Ground-state bootstrap of a Kerr oscillator with two-photon driving

A bosonic mode a has, with no cut-off on the number of quanta,
  H = a†²a² − 3a†a − (a†² + a²) − 0.5(a†²a + a†a²).
Bound its lowest eigenvalue E₀ on both sides.

Bounds, including derived ones, are rounded outwards (lower ones down, upper ones up). Widths and growth factors come from the printed numbers, and keep two significant digits.

Means are taken in a ground state, averaged over complex conjugation, so they are real. The equation of motion is
  [a, H] = 2a†a² − a†a − 0.5a² − 2a† − 3a
For y(m, n) = ⟨a†ᵐaⁿ⟩, stationarity is the recursion
  2(m − n) y(m + 1, n + 1) − 0.5(m − 2n) y(m + 1, n) − 0.5(2m − n) y(m, n + 1) + 2n y(m + 1, n − 1) + (m − n)(m + n − 4) y(m, n) − 2m y(m − 1, n + 1) + 0.5n(n − 1) y(m, n − 1) − 0.5m(m − 1) y(m − 1, n) + n(n − 1) y(m, n − 2) − m(m − 1) y(m − 2, n) = 0
Some of its first cases, as ⟨[O, H]⟩ = 0, are
  O = a: 2⟨a†a²⟩ − 0.5⟨a²⟩ − ⟨a†a⟩ − 5⟨a⟩ = 0
  O = a²: 4⟨a†a³⟩ − ⟨a³⟩ − 2⟨a†a²⟩ − 4⟨a²⟩ − 4⟨a†a⟩ − ⟨a⟩ − 2 = 0
  O = a†a²: 2⟨a†²a³⟩ − 1.5⟨a†²a²⟩ + 2⟨a³⟩ − 5⟨a†a²⟩ − ⟨a†a⟩ − 2⟨a⟩ = 0
  O = a³: 6⟨a†a⁴⟩ − 1.5⟨a⁴⟩ − 3⟨a†a³⟩ − 3⟨a³⟩ − 6⟨a†a²⟩ − 3⟨a²⟩ − 6⟨a⟩ = 0
No operator lowers the ground energy, so ⟨O†[H, O]⟩ ≥ 0:
  O = a: −2⟨a†²a²⟩ + 1.5⟨a†a²⟩ + 2⟨a²⟩ + 3⟨a†a⟩ ≥ 0
  O = a†: 2⟨a†²a²⟩ − 1.5⟨a†a²⟩ − 2⟨a²⟩ + ⟨a†a⟩ − 2⟨a⟩ − 3 ≥ 0
  O = a†a: 0.5⟨a†a²⟩ + 4⟨a²⟩ ≥ 0
  O = a²: −4⟨a†³a³⟩ + 3⟨a†²a³⟩ + 4⟨a†a³⟩ + 4⟨a†²a²⟩ + ⟨a†a²⟩ + 2⟨a²⟩ ≥ 0
  O = a†²: 4⟨a†³a³⟩ − 3⟨a†²a³⟩ − 4⟨a†a³⟩ + 20⟨a†²a²⟩ − 15⟨a†a²⟩ − 10⟨a²⟩ + 8⟨a†a⟩ − 12⟨a⟩ − 8 ≥ 0

For a short certificate, H equals −12.56 + v†Gv, where the positive pivots of G's Gaussian elimination show that it is a sum of squares:
  v = (a†a, a, a†, 1), G = [1, 0.792, −1.292, −3.201; 0.792, 0.724, −1, −2.78; −1.292, −1, 1.678, 4.072; −3.201, −2.78, 4.072, 10.882], pivots ≈ 1.0, 0.097, 0.0031, 0.0087
So E₀ ≥ −12.56.

By themselves, squares O†O with O above degree 2 add nothing, since their leading terms can't cancel. They count in the rows that impose both ⟨O†O⟩ ≥ 0 and ⟨O†[H, O]⟩ ≥ 0. The table has the least and greatest ⟨H⟩ that the constraints allow, for all O up to a degree, from exactly checked semidefinite duals. The width between them is relative to 0.545, the best upper bound's gain over the best coherent state, whose energy is about −12.

constraints | free moments | lower | upper | width | seconds
squares only | 8 | −12.544896 | none | — | 0.02
both, degree 2 | 7 | −12.544895 | −1.975 | 19 | 0.04
both, degree 3 | 10 | −12.54484633 | −3.798 | 16 | 0.07
both, degree 4 | 13 | −12.544845740 | −4.336 | 15 | 0.09
both, degree 5 | 16 | −12.544845740 | −12.54484538 | 6.6×10⁻⁷ | 0.2

A trial state with 70 oscillator states gives E₀ ≤ −12.544845739. With constraints left out at degree 4, and a looser tolerance that alone can cost up to 6×10⁻⁹, each bound's distance from the opposite end of the best interval, [−12.544845740, −12.544845739], grows by the factor in brackets:

restriction | lower | upper
O above degree 2 only annihilates | −12.544862 (×16000) | −3.708 (×1.1)
O above degree 2 has at most one creation operator | −12.544845790 (×51) | −3.800 (×1.1)
⟨O†[H, O]⟩ ≥ 0 only to degree 3, stationarity kept | −12.544845742 (×3.0) | −3.840 (×1.1)
⟨O†O⟩ only to degree 3 | −12.544845756 (×17) | −3.801 (×1.1)

With ⟨H⟩ at most the trial state's energy, the constraints bound other means, beside uncertified values.

mean of | certified at degree 4 | an optimum with squares only
a†a | [4.21641, 4.21642] | 4.22
a†²a² | [15.98652, 15.98653] | 15.99
a† + a | [4.06398, 4.06399] | 4.06
a†² + a² | [7.72796, 7.72797] | 7.73

The best coherent state, rounded to a = 2, gives E₀ ≤ −12.000. The ratio ⟨a†²a²⟩/⟨a†a⟩² is in [0.8992, 0.8993], so the number distribution is narrower than Poisson's. The variance of a + a† is in [0.6447, 0.6449], below the vacuum's 1.